Bounds on the spin states of ions of spin 1 and 3/2 joined by a ligand at 135°

The cluster has seven orbitals and nine electrons, with model parameters in eV:
- ion A: orbitals d₁ and d₂ at ε = −9; U = 8, J = 1
- ligand L: orbitals x and y at ε = −6; U = 4, J = 1.2
- ion B: orbitals d₁, d₂ and d₃ at ε = −15; U = 8, J = 1
Each atom has Σ εᵢnᵢ + U Σ nᵢ↑nᵢ↓, plus Kanamori's (U − 5J/2)nᵢnⱼ − 2J Sᵢ·Sⱼ + J(c†ᵢ↑c†ᵢ↓cⱼ↓cⱼ↑ + h.c.) for each pair of its orbitals. The hopping −t Σσ (c†ᵢσ cⱼσ + h.c.) has t = 0.55 for A(d₁)–L(x); t = −0.55 for B(d₁)–L(x); t = 0.23 for A(d₁)–L(y) and B(d₁)–L(y).

E(S) is this finite model's lowest energy with total spin S, measured from −55 eV, the rounded minimum without hopping. Which spin is lowest, and how much of the Hilbert space does a proof need?

Bounds are rounded outwards (lower ones down, upper ones up, after a tiny safety margin that can shift even round values). Differences and percentages come from the printed numbers, and those marked ≤ are rounded up.

Write n(s) for an atom with n electrons and spin s. The atomic multiplets used below are
- A: 1(1/2) at −9; 2(1) at −13; 2(0) at −11; 3(1/2) at −8
- L: 2(1) at −11.6; 2(0) at −9.2 and −6.8; 3(1/2) at −12; 4(0) at −12
- B: 2(1) at −25; 3(3/2) at −30; 3(1/2) at −27; 4(1) at −25; 4(0) at −23

Sort the states of spin S into classes by the multiplet on each atom. If a state's parts have lengths xₖ, then ⟨H⟩ ≥ Σ fₖxₖ² − 2Σ τₖₗxₖxₗ, where fₖ is class k's atomic energy and τₖₗ, for l < k, is the norm of the hopping between two classes. So this comparison matrix's lowest eigenvalue bounds E(S) from below. H also conserves the parity of the electron count in each of {A(d₁), L(x), L(y), B(d₁)}, A(d₂), B(d₂) and B(d₃), so each parity sector can have its own matrix, and E(S) is at least the least of their bounds. Numerically a lowest state lies in (even, odd, odd, odd) for S = 1/2, 3/2 and 5/2. There the matrix has 19 classes for S = 1/2, 14 classes for S = 3/2 and four classes for S = 5/2, of which the table lists the main ones.

class | A L B | f | τ to earlier rows, S = 1/2 | τ to earlier rows, S = 3/2 | τ to earlier rows, S = 5/2 | x² at the bound, S = 1/2 | true weight
1 | 2(1) 4(0) 3(3/2) | 0 | – | – | – | 0.970 | 0.973
2 | 2(0) 4(0) 3(3/2) | 2 | no such state | – | no such state | – | –
3 | 2(1) 4(0) 3(1/2) | 3 | – | – | no such state | 0.0006 | <10⁻⁵
4 | 2(0) 4(0) 3(1/2) | 5 | – | no such state | no such state | <10⁻⁵ | <10⁻⁵
5 | 2(1) 3(1/2) 4(1) | 5 | 0.596 to 1, 0.596 to 3 | 0.596 to 1, 0.596 to 3 | 0.596 to 1 | 0.015 | 0.014
6 | 3(1/2) 3(1/2) 3(3/2) | 5 | 0.596 to 1 | 0.596 to 1, 0.596 to 2 | 0.596 to 1 | 0.014 | 0.013
7 | 2(0) 3(1/2) 4(1) | 7 | 0.596 to 4 | 0.596 to 2 | no such state | <10⁻⁵ | <10⁻⁵
8 | 2(1) 3(1/2) 4(0) | 7 | 0.596 to 3 | 0.596 to 3 | no such state | <10⁻⁵ | <10⁻⁵
9 | 3(1/2) 3(1/2) 3(1/2) | 8 | 0.596 to 3, 0.596 to 4 | 0.596 to 3 | no such state | 0.00002 | <10⁻⁵
10 | 1(1/2) 4(0) 4(1) | 9 | 0.730 to 5, 0.422 to 7 | 0.730 to 5, 0.422 to 7 | no such state | 0.0001 | 0.00004
11 | 3(1/2) 4(0) 2(1) | 10 | 0.688 to 6, 0.487 to 9 | 0.688 to 6, 0.487 to 9 | no such state | 0.00007 | 0.00003
12 | 3(1/2) 2(1) 4(1) | 10.4 | 0.596 to 5, 0.344 to 6, 0.516 to 7, 0.596 to 9 | 0.596 to 5, 0.596 to 6, 0.516 to 7, 0.487 to 9 | 0.596 to 5, 0.596 to 6 | 0.0001 | 0.00003
13 | 3(1/2) 2(0) 4(1) | 12.8 | 0.516 to 5, 0.487 to 6, 0.298 to 7, 0.344 to 9 | 0.516 to 5, 0.487 to 6, 0.298 to 7, 0.344 to 9 | no such state | 0.00009 | 0.00008
14 | 3(1/2) 2(0) 4(1) | 15.2 | 0.516 to 5, 0.487 to 6, 0.298 to 7, 0.344 to 9 | 0.516 to 5, 0.487 to 6, 0.298 to 7, 0.344 to 9 | no such state | 0.00006 | 0.00003
the rest | … | … | … | … | … | <0.0001 | <0.0001

With their entries unrounded, the whole matrices' lowest eigenvalues are at least −0.14463, −0.14791 and −0.14013. Next, keep all states below a cut in f. Alone they give an upper bound. Keeping their coupling to the rest, whose own block is replaced by floors from its comparison matrix, gives a lower bound. For S = 1/2 the cuts keep 1, 1, 35, 143 and 284 of 490 states. The last row is a verified diagonalization, and the others took 1.5 s in all.

method | E(1/2) | E(3/2) | E(5/2)
classes by charge alone | ≥ −0.28266 | ≥ −0.28265 | ≥ −0.14075
classes by multiplet | ≥ −0.14669 | ≥ −0.15197 | ≥ −0.14075
classes by multiplet and parity | ≥ −0.14463 | ≥ −0.14791 | ≥ −0.14013
cut at 1 eV | [−0.145, 0.001] | [−0.148, 0.001] | [−0.141, 0.001]
cut at 3 eV | [−0.145, 0.001] | [−0.148, 0.001] | [−0.141, 0.001]
cut at 6 eV | [−0.14182, −0.13833] | [−0.14147, −0.13833] | [−0.13925, −0.13833]
cut at 10 eV | [−0.14069, −0.13867] | [−0.14015, −0.13854] | [−0.13925, −0.13833]
cut at 16 eV | [−0.14069, −0.14068] | [−0.14015, −0.14014] | [−0.13925, −0.13924]
all states | [−0.140684, −0.140683] | [−0.140143, −0.140142] | [−0.139241, −0.139240]

For S = 1/2 the multiplet bound in the sector shown misses the last row's upper end by 0.003947 eV, or 2.8% of |E(1/2)|, which measures the gain from hopping. Making the true state's couplings between classes all negative changes nothing, so the slack comes from its parts not attaining the norms and floors. The ground state is a doublet, and the quartet is 0.540 to 0.542 meV higher. Given its upper bound, the rows down to the cut at 10 eV already exclude the other spins shown. Comparing the bounds by multiplet and parity with each other would wrongly favour S = 3/2. Successive intervals from S = 1/2 are in the ratio 1 : 1.67, where a Heisenberg coupling gives 1 : 5/3 and pure double exchange gives equal ones.

With every hopping scaled, the bound by multiplet and parity and a numerical eigenvector give these brackets.

factor | E(1/2) | E(3/2) | E(5/2) | width/|E(1/2)|
0.25 | [−0.00890, −0.00887] | [−0.00891, −0.00887] | [−0.00888, −0.00887] | ≤0.34%
0.5 | [−0.03570, −0.03544] | [−0.03590, −0.03541] | [−0.03541, −0.03535] | 0.73%
1.5 | [−0.333, −0.312] | [−0.350, −0.310] | [−0.3100, −0.3058] | 6.7%
2 | [−0.610, −0.546] | [−0.659, −0.539] | [−0.539, −0.527] | 12%